Using the spin of an open shell in a 2-RDM bound: 11 electrons in 7 orbitals of the radical O[N]O with its O3–H5 bond stretched to 1.65 Å

The radical H₂NO₂ (SMILES O[N]O, with its heavy atoms numbered from the left), with its O3–H5 bond stretched from 0.96 to 1.65 Å. We keep 11 electrons in 7 delocalized ROHF/6-31G orbitals of the doublet, named by their main parts, and freeze the other 14. Filled in the mean field: 1 = σ(O3–H5) + s(O3), 2 = sp(O1), 3 = p(O3) + p(O1), 4 = p(O3) − p(O1), 5 = σ(O3–H5) − s(O3). Half filled: 6 = p(N). Empty: 7 = σ*(O3–H5).

H = Σ h_pq E_pq + ½ Σ (pq|rs)(E_pq E_rs − δ_qr E_ps), where E_pq = a_p†a_q + b_p†b_q, and a and b annihilate up and down electrons. Our bounds are for this finite model, defined by these rounded integrals, with h_pq = h_qp, (pq|rs) = (qp|rs) = (rs|pq) and all others zero. Repulsion integrals under 12 were replaced by their mean field. All energies are in millihartree.
h11 = −5440, h22 = −4573, h33 = −4603, h44 = −4712, h55 = −4443, h66 = −3868, h77 = −3545, h12 = −32, h15 = 225, h17 = −376, h25 = −37, h27 = −44, h34 = −310, h36 = 208, h46 = 166, h57 = −993
(11|11) = 810, (11|22) = 198, (11|33) = 416, (11|44) = 507, (11|55) = 605, (11|66) = 332, (11|77) = 487, (22|22) = 896, (22|33) = 470, (22|44) = 440, (22|55) = 197, (22|66) = 353, (22|77) = 170, (33|33) = 469, (33|44) = 478, (33|55) = 359, (33|66) = 414, (33|77) = 290, (44|44) = 515, (44|55) = 417, (44|66) = 371, (44|77) = 334, (55|55) = 563, (55|66) = 315, (55|77) = 497, (66|66) = 646, (66|77) = 263, (77|77) = 575
(13|13) = 48, (14|14) = 76, (15|15) = 111, (16|16) = 13, (17|17) = 63, (23|23) = 46, (24|24) = 45, (26|26) = 12, (34|34) = 234, (36|36) = 73, (45|45) = 16, (46|46) = 47, (57|57) = 168
(11|12) = 22, (11|15) = −50, (11|17) = 94, (11|25) = 25, (11|27) = 24, (11|34) = 237, (11|36) = −57, (11|46) = −110, (11|57) = 178, (22|12) = −23, (22|15) = −14, (22|25) = −34, (22|27) = −45, (22|34) = −236, (22|36) = −67, (22|46) = 103, (22|57) = 39, (33|15) = −28, (33|17) = 30, (33|34) = −28, (33|36) = −33, (33|57) = 97, (44|15) = −35, (44|17) = 45, (44|34) = 31, (44|36) = −62, (44|46) = −16, (44|57) = 122, (55|12) = 17, (55|15) = −23, (55|17) = 31, (55|25) = 21, (55|27) = 21, (55|34) = 167, (55|36) = −29, (55|46) = −74, (55|57) = 98, (66|17) = 18, (66|36) = 107, (66|57) = 64, (77|12) = 14, (77|15) = 48, (77|17) = 20, (77|25) = 14, (77|27) = 21, (77|34) = 126, (77|36) = −19, (77|46) = −55, (77|57) = −35
(12|34) = 19, (13|14) = 60, (13|16) = −24, (14|16) = −31, (15|17) = 42, (15|34) = −13, (15|57) = −52, (17|34) = 35, (17|46) = −16, (17|57) = 46, (23|24) = −45, (23|26) = −22, (24|26) = 22, (25|34) = 21, (27|34) = 24, (34|46) = −102, (34|57) = 63, (35|45) = 13, (36|57) = −20, (46|57) = −30

How cheaply can we narrow the window on the energy E of the lowest doublet, and how much comes from its spin alone? The variational 2-RDM (two-electron reduced density matrix) lower bound, or bootstrap, is a semidefinite program. Its unknowns are the one- and two-body moments (expectation values), and it minimizes ⟨H⟩ under conditions that the true state meets. The moments that it finds, the minimizer, need not be those of any state. They can be taken real, and averaged over spin rotations and the changes of orbitals' signs that leave H unchanged. For an open shell, averaging over rotations makes the program smaller but the bound weaker. We start with the sum rules ⟨N⟩ = 11, ⟨E_pq N⟩ = 11⟨E_pq⟩ and ⟨S²⟩ = ¾, and with ⟨O†O⟩ ≥ 0 for every O that removes two electrons (the P condition), adds two (Q) or moves one (G). Our plan from the start is to take the state with Sz = S in place of the average over rotations. In the first step we compare that with some cheap conditions, and then we set a target for the gap. At each later step we try further conditions, going on to larger ones, up to a limit, if none gains much. We shortlist them by their results, and from that list keep the cheapest that meets the target, or else the cheapest that gains at least two thirds as much as the best.

For orbital 1, say, α1 = a1†a1, β1 = b1†b1, α1′ = 1 − α1, n1 = E11, m1 = 2 − n1, q1 = n1 − 1, S1 is its spin, and z1 and s1 project on zero and single occupation. A configuration lists the number of electrons in each orbital. The upper bound comes from a trial state, here the lowest doublet eigenvector, at −29590.606. Its main configurations, with their weights rounded down, are 2222210 91.4%, 2222012 6.8%, 2222111 0.98%, 1222112 0.42%, 2221121 0.14%, 0222212 0.06%. Numbers are computed in floating point unless they are called proved. Proved bounds are rounded outwards. Unproved energies and gains can be off by 1 in their last digit, as we round them so that they add up. Working uses the printed numbers, an expectation value given without working uses the unrounded moments, and a 0 may be a small number rounded.

Step 1. P, Q and G give −29593.240, which leaves a gap of 2.634. We show a few of the moments, rounded, in units of 10⁻⁴. We mostly pick ones that differ a lot from the trial state's, or that a test below depends on.
moment | meaning | trial state | minimizer
n7 | electrons in σ*(O3–H5) | 1590 | 2494
q6 | excess electrons in p(N) | 27 | −328
m3q6 | holes in orbital 3 times excess electrons in p(N) | 7 | 50
m4q6 | holes in orbital 4 times excess electrons in p(N) | 20 | 78
S5·S6 | spin correlation of orbital 5 and p(N) | 0 | −247
E63 | an electron from orbital 3 to p(N) | −35 | 349
E76² | a pair from p(N) to σ*(O3–H5) | 0 | −58
Against the trial state, the minimizer changes the terms of H that move no electrons by +27.67. Among the others, it saves most on moving an electron from orbital 3 to p(N) (−11.05), then an electron from orbital 5 to σ*(O3–H5) (−5.63), then an electron from orbital 3 to orbital 4 (−5.56).

To find the numbered tests, we scan thousands of simple inequalities and equations at the minimizer, and pick a few that it breaks, favouring short ones with a large estimated gain.

(1) An odd number of electrons in orbitals 3 and 4 leaves a net spin. With Y = m3 + m4 − 2 q6 − 1 and T = S3 + S4, Y + 2Tz is odd, so its square is at least 1, and averaging over rotations gives 3Y² + 4T² ≥ 3.
⟨Y²⟩ = ⟨5 − m3 − m4 + 4 q6 + 2 z3 + 2 z4 − 4 s6 + 2 m3m4 − 4 m3q6 − 4 m4q6⟩ = 50000 − 207 − 327 + 4(−328) + 2(11) + 2(25) − 4(9666) + 2(27) − 4(50) − 4(78) = 9104
⟨T²⟩ = ⟨¾ s3 + ¾ s4 + 2 S3·S4⟩ = ¾(184) + ¾(276) + 2(−21) = 303
⟨3Y² + 4T² − 3⟩ = 3(9104) + 4(303) − 30000 = −1476, which is impossible. The trial state gives 325.

(2) X = m3 − q6, or 3 less the electrons in orbital 3 and p(N), takes integer values, so X² ≥ X.
⟨X⟩ = ⟨m3 − q6⟩ = 207 − (−328) = 535
⟨X²⟩ = ⟨1 + m3 + 2 z3 − s6 − 2 m3q6⟩ = 10000 + 207 + 2(11) − 9666 − 2(50) = 463
⟨½X(X − 1)⟩ = ½(463) − ½(535) = −36, which is impossible. The trial state gives 19.9. Mixing in 36/55.9 ≈ 64% of the trial state would repair it, so alone it can close at most that much of the gap.

(3) An orbital that is empty or doubly occupied acts as a spin ½ (Anderson's pseudospin), which adding a pair flips. W = ¼[(n6 − 1)(n7 − 1) − (E67² + E76²)] is a product of the pseudospins of p(N) and σ*(O3–H5). It is ¼ or −¾ if neither is singly occupied, and otherwise 0. So W ≤ ¼(1 − s6).
⟨¼(1 − s6) − W⟩ = ⟨¼ + ¼ q6 − ¼ s6 − ¼ q6n7 + ½ E76²⟩ = 2500 + ¼(−328) − ¼(9666) − ¼(−3) + ½(−58) = −26.75, which is impossible. The trial state gives 5.9. So alone it can close at most 26.75/32.65 ≈ 82% of the gap.

Erdahl's T1 condition is ⟨O†O + OO†⟩ ≥ 0 for any sum O of products of three annihilators. The three-body terms cancel. T2 is like T1, but for products of a creator followed by two annihilators. T2′ extends T2 by letting each of its two squares add its own single annihilators, on any of the same orbitals, to O. Braces limit O to some orbitals. Three sets in braces give the orbitals for each of O's three factors. We can ask that a few orbitals have a positive reduced density matrix, with only the electron numbers and spins that the other orbitals can complete. Its higher moments are new unknowns, shared with any other condition on those orbitals.
A condition's cost is its number of Lagrange multipliers: one for an equation or inequality, and r(r + 1)/2 for each spin block with r rows, which makes 3724 for P, Q and G. Its least eigenvalue is that of its matrix at the current minimizer, in the moments' units, with a row for each distinct product of operators. Its gain is the rise in the bound when we add it and solve again. A density matrix has a row for each allowed state. Higher moments are chosen to make the least eigenvalue as large as possible, even where kept conditions share them.
Instead of averaging over rotations, we can take the member |ψ⟩ of the multiplet with Sz = S. Its up and down moments are then separate unknowns, the sum rules say that N↑ − 6, N↓ − 5 and S₊ = Σ a_p†b_p annihilate it, and each block has one change in Sz instead of one spin.
To search for good orbitals for a type of condition, we estimate the gains of many choices, solve with up to three of the most promising, and list the best. Other candidates may just take the orbitals of a numbered test. In all we solve with 15 conditions, and list 10.
condition | cost | least eigenvalue | gain
(3) alone | 1 | – | 0.026
(2) alone | 1 | – | 0.291
(2) for every choice of orbitals | 21 | – | 0.343
(3) for every choice of orbitals | 42 | – | 0.026
density matrix of {3,4,6} | 70 | −9.6 | 0.505
(1) for every choice of orbitals | 105 | – | 0.864
T1 on {5,6}{6,7}{3,4,6,7} | 238 | −156 | 1.888
T2′ on {3,4,6}†{6}{3,4,6} | 252 | −13 | 0.176
T1 on {3,4,5,6,7} | 875 | −156 | 1.900
P, Q and G for Sz = S | 10675 | – | 2.426
Taking Sz = S gains most in this table, but we put a low cap on the others' cost. Adding all of T1 instead would gain 2.281 at a cost of 6958. As planned, we take Sz = S from now on, and the gap falls to 0.208. We set a target of 0.03.

Step 2. The unit is now 10⁻⁵.
moment | meaning | trial state | minimizer
m4 | holes in orbital 4 | 220 | 295
m5n7 | holes in orbital 5 times electrons in σ*(O3–H5) | 29378 | 29513
α6 − β6 | spin density of p(N) | 99729 | 99573
α7 − β7 | spin density of σ*(O3–H5) | −9 | 88
E64E75 | electrons from orbital 4 to p(N) and from orbital 5 to σ*(O3–H5) | 5033 | 5739

The negative eigenvalues of the whole T1 matrix, over spin orbitals, add up to −172 in those units, with most weight on products of the orbitals 567 (38%), 457 (22%), 357 (8%) and 577 (6%). Those of T2 add up to −1804, led by 5†57 (13%), 7†57 (11%), 5†56 (6%) and 7†67 (5%).

(4) X = β1′ + β5′ + α6 − β7 takes integer values, so X(X − 1) ≥ 0.
⟨½X(X − 1)⟩ = ⟨β7 + β1′β5′ + β1′α6 − β1′β7 + β5′α6 − β5′β7 − α6β7⟩ = 7987 + 1 + 297 − 299 + 7655 − 7674 − 7977 = −10, which is impossible. The trial state gives 0.9.

(5) In a doublet, the spins of orbital 1 and p(N) are correlated equally along every axis, since 3 S1z S6z − S1·S6 has spin 2, which can't couple ½ to ½.
⟨3 S1z S6z − S1·S6⟩ = ⟨−½ α1′α6 + ½ β1′α6 + ½ α1′β6 + a1†b6†b1a6 − ½ β1′β6⟩ = −½(290) + ½(297) + ½(16) + (−2) − ½(27) = −4, which is impossible.

Spin-resolved P, Q and G count only the part of O|ψ⟩ whose spin equals its Sz = M ≥ 0. With O′ = [S₊, O] and O″ = [S₊, O′], its squared norm is ⟨O†O⟩ − ⟨O′†O′⟩/(2M + 2) + ⟨O″†O″⟩/(2(2M + 2)(2M + 3)). The quadrupole sum rules say that all two-body operators of spin 2 have zero expectation in a doublet. The Brillouin conditions are ⟨[H, E_pq]⟩ = 0, which holds in any eigenstate.
We solve with 13 conditions, and list 10.
condition | cost | least eigenvalue | gain
(4) alone | 1 | – | 0.005
Brillouin conditions | 21 | – | 0.000
T2 on {4,6} | 116 | −1.5 | 0.000
quadrupole sum rules | 231 | – | 0.022
density matrices of {1,5,7}, {3,4,6} and {5,6,7} | 300 | – | 0.017
T1 on {5,7}{5,7}{3,4,6,7} | 318 | −57 | 0.040
T1 on {1,4,5,7} | 620 | −6.7 | 0.003
spin-resolved P | 1456 | 16 | 0.000
spin-resolved Q | 1456 | 0 | 0.000
spin-resolved G | 6076 | −8.7 | 0.010
Nothing comes from the Brillouin conditions, since P, Q and G are the same in any orbitals, so that no rotation of the minimizer can lower its energy. We keep T1 on {5,7}{5,7}{3,4,6,7}, and the gap falls to 0.168.

Step 3.
moment | meaning | trial state | minimizer
m5n7 | holes in orbital 5 times electrons in σ*(O3–H5) | 29378 | 29446
α6 − β6 | spin density of p(N) | 99729 | 99391
α7 − β7 | spin density of σ*(O3–H5) | −9 | 213
S4·S6 | spin correlation of orbital 4 and p(N) | 0 | −58
E64E75 | electrons from orbital 4 to p(N) and from orbital 5 to σ*(O3–H5) | 5033 | 5485

The negative eigenvalues of T1 add up to −152, led by 567 (19%), 457 (15%), 577 (12%) and 477 (10%). Those of T2 add up to −1704, led by 5†57 (11%), 7†57 (8%), 5†56 (5%) and 6†57 (5%).

(6) X = β5′ + α6 − β7 takes integer values, so X(X − 1) ≥ 0.
⟨½X(X − 1)⟩ = ⟨β7 + β5′α6 − β5′β7 − α6β7⟩ = 7988 + 7621 − 7661 − 7966 = −18, which is impossible. The trial state gives 0.8.

We solve with 14 conditions, and list 11.
condition | cost | least eigenvalue | gain
(6) alone | 1 | – | 0.011
Brillouin conditions | 21 | – | 0.000
density matrix of {5,6,7} | 100 | – | 0.022
T2 on {1,2} | 116 | 0.89 | 0.000
T1 on {6}{6,7}{3,4,5,6} | 194 | −8.5 | 0.001
quadrupole sum rules | 231 | – | 0.057
density matrices of {1,5,7}, {3,4,6} and {5,6,7} | 300 | – | 0.031
T1 on {1,4,5,7} | 620 | −16 | 0.007
spin-resolved Q | 1456 | 0 | 0.000
spin-resolved P | 1456 | 20 | 0.000
spin-resolved G | 6076 | −2.7 | 0.009
The last addition has raised the gain of the quadrupole sum rules from 0.022 to 0.057. We keep the quadrupole sum rules, and the gap falls to 0.111.

Step 4. The unit is now 10⁻⁶.
moment | meaning | trial state | minimizer
m4q6 | holes in orbital 4 times excess electrons in p(N) | 1986 | 2408
α6 − β6 | spin density of p(N) | 997292 | 994768
α7 − β7 | spin density of σ*(O3–H5) | −94 | 1444
S4·S6 | spin correlation of orbital 4 and p(N) | 1 | −400
E64E75 | electrons from orbital 4 to p(N) and from orbital 5 to σ*(O3–H5) | 50329 | 53812
Against the trial state, the minimizer changes the terms of H that move no electrons by +0.721. Among the others, it saves most on moving two electrons from orbitals 4 and 5 to p(N) and σ*(O3–H5) (−0.209), then an electron from orbital 3 to p(N) (−0.182), then an electron from orbital 5 to σ*(O3–H5) (−0.136).

The negative eigenvalues of T1 add up to −760, led by 567 (31%), 577 (20%), 457 (13%) and 466 (6%). Those of T2 add up to −8819, led by 5†57 (13%), 7†57 (8%), 5†56 (6%) and 6†57 (5%).

(7) X = m3 + m4 − q6, or 5 less the electrons in orbitals 3, 4 and 6, takes integer values, so X² ≥ X.
⟨X⟩ = ⟨m3 + m4 − q6⟩ = 1276 + 3170 − 2247 = 2199
⟨X²⟩ = ⟨1 + 3 α3′ + 3 β3′ + 3 α4′ + 3 β4′ − α6 − β6 + 2 α3′β3′ + 2 α3′α4′ + 2 β3′α4′ + 2 α3′β4′ + 2 β3′β4′ − 2 α3′α6 − 2 β3′α6 − 2 α3′β6 − 2 β3′β6 + 2 α4′β4′ − 2 α4′α6 − 2 β4′α6 − 2 α4′β6 − 2 β4′β6 + 2 α6β6⟩ = 1000000 + 3(201) + 3(1075) + 3(326) + 3(2844) − 998507 − 3739 + 2(8) + 2(0) + 2(23) + 2(51) + 2(17) − 2(201) − 2(818) − 2(15) − 2(1017) + 2(90) − 2(326) − 2(2487) − 2(36) − 2(2730) + 2(2931) = 2072
⟨½X(X − 1)⟩ = ½(2072) − ½(2199) = −63.5, which is impossible. The trial state gives 142. So alone it can close at most 63.5/205.5 ≈ 31% of the gap.

We solve with 16 conditions, and list 11.
condition | cost | least eigenvalue | gain
(7) alone | 1 | – | 0.001
(7) for every choice of orbitals | 35 | – | 0.001
T1 on {1,5}{5,7}{5,7} | 58 | −59 | 0.001
T2 on {1,2} | 116 | 9.5 | 0.000
density matrices of {1,5,7}, {3,4,6} and {5,6,7} | 300 | – | 0.017
T1 on {1,4,5,7} | 620 | −136 | 0.004
T2 on {3,4,6}†{1,5,7}{1,5,7} | 1422 | −292 | 0.019
spin-resolved P | 1456 | 148 | 0.000
spin-resolved Q | 1456 | 0 | 0.000
T1 on {5,7}{4,5,7}{1,3,5,6} | 1670 | −160 | 0.031
spin-resolved G | 6076 | −10 | 0.004
We keep T1 on {5,7}{4,5,7}{1,3,5,6}, and the gap falls to 0.080.

Step 5. The unit is now 10⁻⁵.
moment | meaning | trial state | minimizer
α6 − β6 | spin density of p(N) | 99729 | 99545
α7 − β7 | spin density of σ*(O3–H5) | −9 | 102
S3·S6 | spin correlation of orbital 3 and p(N) | 0 | −25
S4·S6 | spin correlation of orbital 4 and p(N) | 0 | −32
E63 | an electron from orbital 3 to p(N) | −354 | −279

The negative eigenvalues of T1 add up to −35, led by 567 (36%), 457 (13%), 577 (11%) and 477 (8%). Those of T2 add up to −638, led by 5†57 (12%), 7†57 (7%), 5†56 (5%) and 7†56 (4%).

We solve with 15 conditions, and list 11.
condition | cost | least eigenvalue | gain
T1 on {1,2,3} | 92 | 99377 | 0.000
density matrices of {1,2,3}, {1,5,7}, {3,4,6} and {5,6,7} | 400 | – | 0.009
T2 on {3,4,6} | 1422 | −3.7 | 0.002
spin-resolved P | 1456 | 16 | 0.000
spin-resolved Q | 1456 | 0 | 0.000
T1 on {1,3,4,5,7} | 2660 | −3.5 | 0.003
T2 on {1,3,4,5,6}†{1,5,7}{1,5,7} | 3900 | −10 | 0.008
spin-resolved G | 6076 | −1.2 | 0.004
T1 on {4,5,7}{1,5,6,7}{1,3,4,6,7} | 6386 | −16 | 0.035
T1 on {1,3,4,5,6,7} | 8610 | −18 | 0.037
T2 on {1,5,6}†{1,5,7}{1,3,4,5,7} | 8946 | −5.3 | 0.014
We keep T1 on {4,5,7}{1,5,6,7}{1,3,4,6,7}, and the gap falls to 0.045.

Step 6.
moment | meaning | trial state | minimizer
α6 − β6 | spin density of p(N) | 99729 | 99615
α7 − β7 | spin density of σ*(O3–H5) | −9 | 63
S3·S6 | spin correlation of orbital 3 and p(N) | 0 | −17
S4·S6 | spin correlation of orbital 4 and p(N) | 0 | −20
E63 | an electron from orbital 3 to p(N) | −354 | −311

The negative eigenvalues of T1 add up to −7, led by 477 (21%), 457 (20%), 377 (20%) and 357 (11%). Those of T2 add up to −426, led by 5†57 (10%), 7†57 (6%), 5†56 (4%) and 7†56 (4%).

We solve with 9 conditions, and list 8.
condition | cost | least eigenvalue | gain
density matrices of {1,2,3}, {1,5,7}, {3,4,6} and {5,6,7} | 400 | – | 0.004
spin-resolved P | 1456 | 15 | 0.000
spin-resolved Q | 1456 | 0 | 0.000
T1 on {1,2,3,4,5} | 2660 | 91436 | 0.000
spin-resolved G | 6076 | −1.5 | 0.003
T1 on {1,3,4,5,6,7} | 8610 | −5.3 | 0.002
all of T1 | 23016 | −5.4 | 0.003
T2 on {1,4,5,7}†{3,4,6}{1,3,4,5,6,7} | 26844 | −14 | 0.039
The last addition has cut the gain of T1 on {1,3,4,5,6,7} from 0.037 to 0.002. We keep T2 on {1,4,5,7}†{3,4,6}{1,3,4,5,6,7}, and the gap falls to 0.006.

That meets the target. All three spin-resolved conditions and the quadrupole sum rules, in place of our additions, would leave 0.182. Leaving out each addition in turn would lose 0.000, 0.007, 0.000, 0.005 and 0.039. So T1 on {4,5,7}{1,5,6,7}{1,3,4,6,7}, the costliest that the target can spare, could now be dropped, which would save 6386 and leave a gap of 0.011. For comparison, P, Q and G for Sz = S would leave 0.058 with all of T1 at a cost of 23016, or 0.000 with all of T2′ at a cost of 276276.

For the conditions that we kept, the Lagrange multipliers write H as a constant plus terms with nonnegative expectation values (a sum-of-squares certificate, too long to print). Rounding them and the trial state, checking in exact arithmetic and rounding the result outwards proves −29590.612 ≤ E ≤ −29590.605.
Evaluating the certificate in the trial state shows where the remaining gap is, rounded so as to add up: 0.001 in Q, 0.001 in G, 0.001 in T1 on {4,5,7}{1,5,6,7}{1,3,4,6,7} and 0.003 in T2 on {1,4,5,7}†{3,4,6}{1,3,4,5,6,7}. The other conditions have under 0.001 each.